Lower bounds from spin-reflection positivity for a C₁₂H₁₂ hydrocarbon with one square in the Pariser–Parr–Pople model

The molecule is C₁₂H₁₂, with the SMILES C=CC(=C)C=CC=CC1=CC=C1. Its 12 carbons, numbered in that order, have one π orbital each, and the 12 bonds are 1–2–3–4, 5–6–…–12, 3–5 and 9–12. The Hamiltonian is H = −t Σ hᵢⱼ + U Σ nᵢ↑nᵢ↓ + Σ Vᵢⱼ(nᵢ − 1)(nⱼ − 1), where hᵢⱼ = Σσ (c†ᵢσ cⱼσ + h.c.) hops along a bond. Here t = 2.4 eV and U = 8 eV. The geometry is idealized as flat, with bonds of 1.4 Å, regular rings, radial bonds from the rings and 120° angles in the chains; 1–2–3–5, 2–3–5–6, 3–5–6–7, 5–6–7–8, 6–7–8–9 and 7–8–9–12 are trans. The last sum has each pair of atoms once. At r Å apart, Vᵢⱼ is the screened form U/(2√(1 + 0.6117r²)) rounded to 0.01 eV, which at the shortest distances gives 2.70 eV at 1.40 Å, 2.17 eV at 1.98 Å and 1.87 eV at 2.42 Å.

E(M) is the lowest energy of this finite lattice model with 12 π electrons and Sᶻ = M, that is, with total spin at least M. We certify these energies and the spin gap.

Bounds are rounded outwards (lower ones down, upper ones up), unless marked ≈. Differences and percentages come from the printed numbers, and errors marked < are rounded up.

Atoms 1, 3, 6, 8, 10 and 12 form one sublattice, against six in the other, and we start from half the difference, M = 0. Exchange particles and holes for the down spins, with a sign on one sublattice. A state becomes a 924×924 matrix W, indexed by the occupations a of six up electrons and b of six down holes. H acts as L(W) = TW + WT + D∘W, where T is the spinless hopping, ∘ multiplies entries, and D(a, b) = ½Σᵢⱼ Vᵢⱼ(aᵢ − bᵢ)(aⱼ − bⱼ) with Vᵢᵢ = 8 eV. Moving one electron from atom 1 to 2 costs D = 8 − 2.7 = 5.3 eV. The matrix V has no eigenvalue below 4.66 eV, so the cross term −a·Vb is minus a Gram matrix.

Replacing a Hermitian W by |W| can't raise that term and changes no other, so some lowest state has W₀ ⪰ 0 (Lieb). If W ≻ 0 and L(W) ⪰ eW, then E(0) tr(W₀W) = tr(W₀L(W)) ≥ e tr(W₀W). This matrix form of Barta's bound needs only 924×924 factorizations for 853,776 amplitudes. The Hückel levels are ±5.2792, ±4.7333, ±3.5442, ±2.1164, ±1.3434 and 0 (twice) eV. W = 1 has L(W) = 2T, so the lowest six give e ≈ 2×(−17.0165) = −34.0330 eV. The best determinant found gives −19.70135 eV and a converged Lanczos vector −21.69265 eV. Errors below are measured from the latter, as shares of the correlation energy between the two, 1.99130 eV.

The matrix exp(−βT) is a projected spin-density-wave state, and multiplying its entries by exp(−gD), a Jastrow factor, keeps it positive (β and g are in 1/eV). With tr W² = 1 and δ = 10⁻⁷ added to the diagonal, the largest e and the Rayleigh quotient bracket E(0) (a dash is below −100):

β | g = 0 | g = 0.02 | g = 0.05 | g = 0.07 | g = 0.1
0.2 | [−24.4, −18.0] | [−24.7, −17.3] | [−25.5, −16.1] | [−26.1, −15.2] | [−26.9, −13.7]
0.4 | [–, −20.1] | [−60, −20.4] | [−23.2, −20.4] | [−23.2, −20.1] | [−24.1, −19.2]
0.5 | [–, −19.9] | [−89, −20.5] | [−27.5, −20.98] | [−22.65, −20.88] | [−23.5, −20.2]
1 | [–, −18.9] | [–, −20.0] | [−55, −21.05] | [−39, −21.36] | [−30.4, −21.29]
2 | [–, −18.4] | [–, −19.6] | [−81, −20.75] | [−62, −21.14] | [−48, −21.21]
5 | [–, −18.3] | [–, −19.4] | [–, −20.6] | [−87, −21.06] | [−70, −21.14]

The best lower bound here, at β = 0.5 and g = 0.07, errs by 48%, and the best upper bound, at β = 1 and g = 0.07, by 17%. The latter state's own lower bound is worse than that of W = 1. Lanczos vectors grown from W = 1 needn't be positive, so δ is tuned for their lower bounds.

steps | least eigenvalue of W | δ | E(0) ≥ | error | E(0) ≤ | error
4 | −0.03 | 0.1 | −27.47 | 290% | −17.828 | 194%
8 | −0.008 | 0.03 | −24.15 | 123% | −21.155 | 27%
12 | −0.005 | 0.1 | −27.13 | 273% | −21.619 | 3.7%
16 | −9×10⁻⁴ | 0.01 | −26.68 | 250% | −21.6837 | 0.45%
24 | −10⁻⁴ | 3×10⁻⁴ | −22.46 | 39% | −21.69246 | 0.0095%
32 | −10⁻⁵ | 10⁻⁴ | −22.22 | 26% | −21.69265 | <0.0006%

After 101 Lanczos steps, W's eigenvalues begin 0.605, 0.603, 0.193, 0.193 and 0.149, and 16 of the 924 are below 10⁻⁷. With δ = 10⁻⁹ it proves −21.69267 ≤ E(0) ≤ −21.69265 eV, in 11 s. Other sectors go the same way.

M | size of W | free electrons | E(M) ≥ | E(M) ≤ | E(M) − E(M − 1)
0 | 924 | −34.0330 | −21.6927 | −21.6926 | –
1 | 792 | −34.0330 | −21.4232 | −21.4231 | [0.2694, 0.2696]
2 | 495 | −31.3462 | −19.6473 | −19.6472 | [1.7758, 1.7760]
3 | 220 | −27.1134 | −17.1149 | −17.1148 | [2.5323, 2.5325]
4 | 66 | −20.0250 | −12.6259 | −12.6258 | [4.4889, 4.4891]
5 | 12 | −10.5584 | −6.7124 | −6.7123 | [5.9134, 5.9136]
6 | 1 | 0.0000 | 0.0000 | 0.0000 | [6.7123, 6.7124]

So the ground state is a singlet, and the lowest state of higher spin is 0.2694 to 0.2696 eV above it, against 0.0000 eV for free electrons.